24 spin-polarized electrons on Haldane's sphere at 2l = 41 with V₁ repulsion

N = 24 spin-polarized electrons share the 42 orbitals of one Landau level on a sphere, a finite shell with l = 41/2. That is the value 2l = (5/3) N + 1 of Jain's ν = 3/5 state. With n_m the number of pairs of angular momentum 2l − m (m odd), and Haldane's pseudopotentials V_m as coefficients,
H = n₁.
Bound the ground-state energy E.

Bounds are rounded outwards (lower ones down, upper ones up), and the certificate's constant down. Gaps come from the printed numbers.

The 21 numbers n_m ≥ 0 sum to 276. Spread evenly over the pair states they give 25.97, the mean energy of all 3.5×10¹¹ states. The occupations 110000111111110000000111111111000000111110 of the L_z orbitals give E ≤ 19.28. An unrestricted determinant (0.3 s) gives E ≤ 18.02. Gaps to the best upper bound are given as shares of the 7.95 gained below that mean.

Minimizing ⟨H⟩ over mean n_m, under conditions that every state obeys, bounds E from below. The rank-k density multipole has the square G_k = 24 + 2 Σ R_k(m) n_m ≥ 0, where the 6j symbol in R_k(m) = 42(−1)^m{41/2 41/2 41−m; 41/2 41/2 k} makes it a polynomial in x = (41 − m)(42 − m)/881.5 − 1: R₁ = x, R₂ = (5289 x² + 6 x − 1763)/3520. The 18 holes form h_m = n_m − (1/7) w_m ≥ 0 pairs in a channel of w_m states, so n₁ ≥ 81/7, n₃ ≥ 11, n₅ ≥ 73/7 and so on.
The G_k with k ≤ 5 leave the bound at the trivial 0.
With G₁, …, G₆ alone, the minimum 3.81 has n₁ ≈ 3.819, n₃ ≈ 69.14, n₉ ≈ 3.25, n₁₁ ≈ 99.37, n₂₃ ≈ 73.15, n₂₅ ≈ 11.47 and n₄₁ ≈ 15.80, where R₆ ≈ −0.384, −0.106, −0.067, −0.290, 0.152, −0.089, 1.000 and G₁ = G₂ = G₃ = G₄ = G₅ = G₆ = 0. Dually, with rounded multipliers, every V_m ≥ 0.1425 + 0.4470 R₁ + 0.6508 R₂ + 0.7014 R₃ + 0.5962 R₄ + 0.4035 R₅ + 0.1623 R₆, and Σ R_k n_m ≥ −12, so E ≥ 276·0.1425 − 12·2.9612 ≥ 3.79.
With G₁, …, G₈ alone, the minimum 5.77 has n₁ ≈ 5.778, n₃ ≈ 63.55, n₉ ≈ 40.05, n₁₁ ≈ 52.27, n₁₉ ≈ 27.86, n₂₁ ≈ 49.12, n₃₁ ≈ 19.54 and n₃₃ ≈ 17.84, where R₇ ≈ −0.453, 0.164, −0.300, −0.141, −0.036, −0.260, 0.416, 0.292 and G₁ = G₂ = G₃ = G₄ = G₅ = G₆ = G₇ = 0. Dually, again with rounded multipliers, every V_m ≥ 0.1617 + 0.4637 R₁ + 0.6738 R₂ + 0.7378 R₃ + 0.6405 R₄ + 0.4391 R₅ + 0.2190 R₆ + 0.0657 R₇, so E ≥ 276·0.1617 − 12·3.2396 ≥ 5.75.
Each row gives the bound, and the multipole that its minimum violates most, both from unrounded n_m.
conditions | E ≥ | gap | worst multipole | time
G_k, k ≤ 5 | 0.00 | 227% | G₆ = −104 | 2 ms
G_k, k ≤ 6 | 3.81 | 179% | G₁₅ = −109 | 3 ms
G_k, k ≤ 8 | 5.77 | 154% | G₁₁ = −25 | 5 ms
G_k, k ≤ 10 | 5.77 | 154% | G₁₁ = −25 | 6 ms
G_k, k ≤ 12 | 5.87 | 153% | G₁₃ = −28 | 8 ms
G_k, k ≤ 16 | 7.46 | 133% | G₁₇ = −39 | 20 ms
G_k, k ≤ 20 | 8.60 | 118% | G₂₈ = −19 | 60 ms
G_k, k ≤ 28 | 8.63 | 118% | G₃₁ = −7.5 | 70 ms
G_k, k ≤ 41 | 8.65 | 118% | all ≥ 0 | 0.1 s
all G_k, holes | 11.57 | 81% | all ≥ 0 | 0.3 s

A rounded certificate for the full linear program subtracts
h₁
from H, leaving the constant 11.57142 and pair energies ≥ 0.00000. So E ≥ 0 + 11.57142 ≥ 11.57. The best trial state's excess of 6.45 over that sits, by unrounded values, in h₁ (100%).

For cubic O, O†O + OO† has no three-body part, so it constrains the n_m too. Its positivity for O = a†a†a† (T1: 57 blocks up to 7×7, 0.1 s) leaves the bound as it is. Adding O = a†a†a (T2: 61 blocks up to 21×21, 0.4 s) gives 13.88 (gap 52%). In all, 13.88 ≤ E ≤ 18.02, with the lower bound from the run with T2, whose own certificate isn't printed.

The mean n_m for m ≤ 19 at each optimum, and the structure factor from all the unrounded n_m (uncertified):
m | x | spread evenly | linear program | + T1, T2 | best trial
1 | 0.86 | 25.97 | 11.57 | 13.89 | 18.02
3 | 0.68 | 24.68 | 43.25 | 36.88 | 29.00
5 | 0.51 | 23.40 | 18.64 | 23.00 | 26.36
7 | 0.35 | 22.12 | 14.47 | 16.38 | 19.81
9 | 0.20 | 20.84 | 30.07 | 19.74 | 18.49
11 | 0.06 | 19.55 | 17.29 | 24.08 | 20.07
13 | −0.08 | 18.27 | 10.50 | 20.90 | 20.75
15 | −0.20 | 16.99 | 21.50 | 17.47 | 19.13
17 | −0.32 | 15.71 | 19.27 | 13.80 | 16.26
19 | −0.43 | 14.43 | 20.78 | 12.91 | 13.61
G_k/24 for k = 1, …, 12, linear program: 0, 0.12, 0, 0, 0, 0.51, 1.33, 1.14, 1.58, 1.89, 0, 0.04.
+ T1, T2: 0.00, 0.03, 0.08, 0.14, 0.24, 0.42, 0.95, 1.74, 1.07, 0.74, 0.55, 0.42.
Best trial: 0.04, 0.10, 0.19, 0.28, 0.37, 0.46, 1.15, 0.94, 0.62, 0.60, 0.56, 0.52.

Adding ⟨H⟩ ≤ 18.02 and extremizing each quantity proves that every ground state has 22.40 ≤ ⟨n₃⟩ ≤ 37.68, 2.21 ≤ ⟨G₇⟩ ≤ 50.10 and G₁ ≤ 20.2. As L(L + 1) = 440.75 G₁, its angular momentum is L ≤ 93, out of a possible 216.